A Delsarte–Yudin test of 20 mutually unbiased bases in dimension 19 as a ground state of exp(−2r²) on ℂP¹⁸

N = 380 pure states of a system with 19 levels act as classical particles. Unit vectors x and y have the distance r = √(1 − |⟨x,y⟩|²). The energy E sums exp(−2r²) over all 72010 pairs, and E₀ is its minimum. The candidate is all 20 mutually unbiased bases that are known to exist here.

Bounds are rounded outwards (lower ones down, upper ones up).

A vector is orthogonal to the 18 others of its basis, and has squared overlap 1/19 with the 361 in other bases.

With t = |⟨x,y⟩|², a pair has f(t) = exp(2t − 2). The zonal polynomials of ℂP¹⁸ are P₁ = (19t − 1)/18, P₂ = (210t² − 40t + 1)/171, P₃ = (1771t³ − 693t² + 63t − 1)/1140, … Decimals are calculated from unrounded values, and then rounded.
t | partners n | f | P₁ | P₂ | P₃
0 | 18 | 0.135335283 | −1/18 | 1/171 | −1/1140
1/19 | 361 | 0.150357898 | 0 | −21/6859 | 374/651605
So E/N = ½ Σ n f = 28.3576181. The candidate's structure factors S_k = 1 + Σ n P_k are S₁ = 0, S₂ = 0, S₃ = 4301/3610, so it's a 2-design. Any configuration's S_k are sums of squares, and for h = Σ c_k P_k,
2E/N = 380c₀ − h(1) + Σ n (f − h) + Σ_(k≥1) c_k S_k.
A bound needs h ≤ f and c₁, c₂, … ≥ 0.

Equality needs h to touch f at each of the candidate's values of t, tangentially except at 0. That takes degree 2, which the design's strength covers. The divided differences of f at 0, 1/19, 1/19 are
order 0: 0.135335283, 0.150357898, 0.150357898
order 1: 0.285429675, 0.300715795
order 2: 0.290436289
Newton's products expand as
t = 1/19 + (18/19) P₁
t(t − 1/19) = 9/3610 + (330/2527) P₁ + (57/70) P₂
So h = 0.151081977 + 0.308335029 P₁ + 0.236498121 P₂. The slack f − h = t(t − 1/19)² f⁽³⁾(ξ)/6 is nonnegative, like every derivative of f.

Hence E₀/N ≥ (380c₀ − h(1))/2 ≈ (380 × 0.151081977 − 0.69591513)/2. Both slack sums vanish exactly on the candidate, so it is a ground state, and 28.357618 ≤ E₀/N ≤ 28.357619. Newton's products have no negative coefficient on P₁, P₂, …, so the proof works for every f with nonnegative derivatives: the candidate is universally optimal in Cohn and Kumar's sense.

Lower degrees give 28.3507 (degree 1, contacts at 0.05).